Weighted cluster bounds for the depleted Kondo model on the square lattice with flux π at n = 1/4

Spin-½ electrons move on an infinite two-dimensional lattice with sites A, B, C and D in each cell. Each site i of kind B or C also has a localized spin ½, labelled i′. Each cell's bonds, with the far end's cell offset in brackets, are A–B, A–C, C–D, B–A(1,0), D–C(1,0), C–A(0,1), with t = 1; B–D, D–B(0,1), with t = −1. Each site has four bonds.

  H = −Σ_bonds t T_ij + Σ_sites J_K S_i·S_i′,

with T_ij = Σ_σ (c†_iσ c_jσ + h.c.), n_i = n_i↑ + n_i↓ and S_i the spin at i. Here J_K = 0 on A and D; J_K = 4 on B and C. There are n = 1/4 electrons per site, or 1 per cell, and e is the ground-state energy per site. How well do clusters of 2 to 6 sites, and stars, bound e from below?

Bounds are rounded outwards (lower ones down, upper ones up), and levels are rounded down unless marked “about”. Unless stated otherwise, gaps and percentages come from the printed numbers.

Single bonds. Sharing each site's terms equally among its bonds writes H as a sum of two-site operators h.
  8 per cell (1 = A, 2 = B): h = −T_12 + S_2·S_2′. With N = 0 to 4 electrons the lowest levels are 0, −0.375 − 0.125√73 ≥ −1.4431, −2.0610, −0.375 − 0.125√73 ≥ −1.4431 and 0.
A bond holds N = 1/2 on average, and the cheapest mixture has N = 0 and 1, with weights 1/2 and 1/2, so e ≥ 2 × [1/2 × (0) + 1/2 × (−1.4431)] = −1.4431.

Stars. Give each site its own terms, with μ = −3.5, and half of each of its bonds. Its neighbours then enter through a single orbital 2, with hopping ½√(Σt²).
  A and D: Σt² = 4 × 1², so h = −T_12 + 3.5 n_1, with lowest levels 0, 1.75 − 0.25√65 ≥ −0.2656, 3.5 − 0.5√65 ≥ −0.5312, 5.25 − 0.25√65 ≥ 3.2344 and 7 for N = 0 to 4.
  B and C: Σt² = 4 × 1², so h = −T_12 + 4 S_1·S_1′ + 3.5 n_1, with lowest levels 0, 0.25 − 0.25√17 ≥ −0.7808, −0.7516, 3.75 − 0.25√185 ≥ 0.3496 and 7 for N = 0 to 4.
So e ≥ [2 × (−0.5312) + 2 × (−0.7808) − 3.5]/4 = −1.5310.

Upper bounds come from trial states. Uncorrelated sites, filled at random so as to minimize just the on-site terms, have energy −0.75. A Fermi sea among frozen local spins (a net spin of 0.08 per site) gives e ≤ −0.7285. Separate strips holding 3/4 of the bonds, in matrix-product states of bond dimension 120, give e ≤ −0.9847. A gap is the distance from a lower bound to −0.9847, relative to the energy −0.75 + 0.9847 = 0.2347 gained over the uncorrelated sites.

Anderson's clusters. Averaging a ground state over the lattice's symmetries keeps its energy and gives equivalent terms equal means. The equivalent sites are A ~ D and B ~ C. Symmetries may change signs of c, so within a type a hopping on a bond of opposite t counts with a minus sign. So if a cluster operator h has the same total coefficient, for each type of term, as one cell of H − μ Σ n_i, then 4e − μ = ⟨h⟩, which is at least the lowest level λ of h over all sectors of particle number and Sᶻ. Each bound has its own best μ, and a cluster's means refer to a mixture of the lowest states of h with the right density. The table gives the lower bound on e when each total is shared equally, and when the shares are optimized. Sites are named by position, so B10 is site B of cell (1,0).
row | sites | shape | bonds | largest sector | equal weights | optimized | gap | seconds
(a) | A00 B00 C00 | path | 2 | 28 | −1.3681 | −1.3681 | 163% | <0.1
(b) | A00 B00 C00 D00 | 4-ring | 4 | 104 | −1.1754 | −1.1754 | 81% | <0.1
(c) | A00 B00 D00 A10 | star | 3 | 52 | −1.4431 | −1.4431 | 195% | <0.1
(d) | A00 B00 C00 D00 A01 | 4-ring, one dangling site | 5 | 325 | −1.2850 | −1.1754 | 81% | 0.3
(e) | B00 C00 D00 B01 C10 | star | 4 | 1126 | −1.2354 | −1.2354 | 107% | 0.5
(f) | A00 B00 C00 D00 A01 B01 | two 4-rings | 7 | 2136 | −1.1916 | −1.1551 | 73% | 1
(g) | A00 B00 C00 D00 B01 C10 | 4-ring, two dangling sites | 6 | 4272 | −1.2383 | −1.1638 | 76% | 16
With equal weights (c), (d), (e), (f) and (g) each lose to some smaller cluster.

Number the sites as listed, from 1. Row (d) has bonds 12 13 24 34 35. Its optimized weights, at μ = −4.7, round to
  h = −2 T_12 − 2 T_13 + 2 T_24 − 2 T_34 + 4.01 S_2·S_2′ + 3.99 S_3·S_3′ + 4.7 n_1 + 4.7 n_4 + 4.7 n_2 + 4.7 n_3.
With 0, 1, 2, … electrons the lowest levels are about 0.000, −0.007, −0.007, −0.007, −0.003, 3.35, 6.72, 12.75, 18.80, 28.19, 37.60. The proved minimum gives e ≥ [−0.0071 − 4.7]/4 ≥ −1.1768. A separate certificate, not shown, has less rounded coefficients, and its own minimum over all particle numbers gives −1.1754.

Row (f) has bonds 12 13 24 34 35 46 56. In its certificate, at μ = −4.62, h is the sum over rows of the coefficient times the average of the operators.
operators | equal share | mean at equal shares (uncertified) | optimized coefficient, rounded
T_ij, total −8:
  T_12, T_56 | 2/7 | 0.14 | −1.98
  T_13, T_35 | 2/7 | 0.52 | −1.99
  −T_24, −T_46 | 2/7 | 0.23 | −2.26
  T_34 | 1/7 | 0.52 | −1.77
S_i·S_i′ on B and C, total 8:
  S_2·S_2′, S_6·S_6′ | 2/3 | −0.13 | 8
  S_3·S_3′ | 1/3 | −0.54 | 0
n_i on A and D, total 9.24:
  n_1, n_5 | 2/3 | 0.12 | 4.59
  n_4 | 1/3 | 0.18 | 4.65
n_i on B and C, total 9.24:
  n_2, n_6 | 2/3 | 0.18 | 7.71
  n_3 | 1/3 | 0.73 | 1.53
The levels are about 0.000, −0.005, −0.009, −0.006, 0.23, 2.54, 4.92, 7.91, 11.11, 16.43, 21.91, 29.21, 36.96. The proved minimum gives e ≥ [−0.0088 − 4.62]/4 = −1.1572. A separate certificate with less rounded coefficients gives −1.1551. Equal weights let ⟨n_3⟩ exceed ⟨n_2⟩ by 0.55, and the optimum brings both to about 0.37.

Reweighting (f) gains 0.0365, or 18% of its gap at equal weights. By the unrounded bounds of separate runs, reweighting only n_i gives 59% of that gain, only T_ij gives 52% and only S_i·S_i′ gives 41%. Reweighting all but n_i gives 73%, all but T_ij gives 61% and all but S_i·S_i′ gives 97%.

The gap 0.1704 of (f) splits among the terms of H by the difference of their uncertified means (each T as on the first bond of its type):
term | coefficient per site | mean in the bound | in the best trial state | part of the gap
T_ij | −2 | 0.3016 | 0.1922 | 0.2188
S_i·S_i′ on B and C | 2 | −0.2760 | −0.3002 | −0.0484

Result: −1.1551 ≤ e ≤ −0.9847, a gap of 73%. The lower bound comes from the separate certificate for row (f).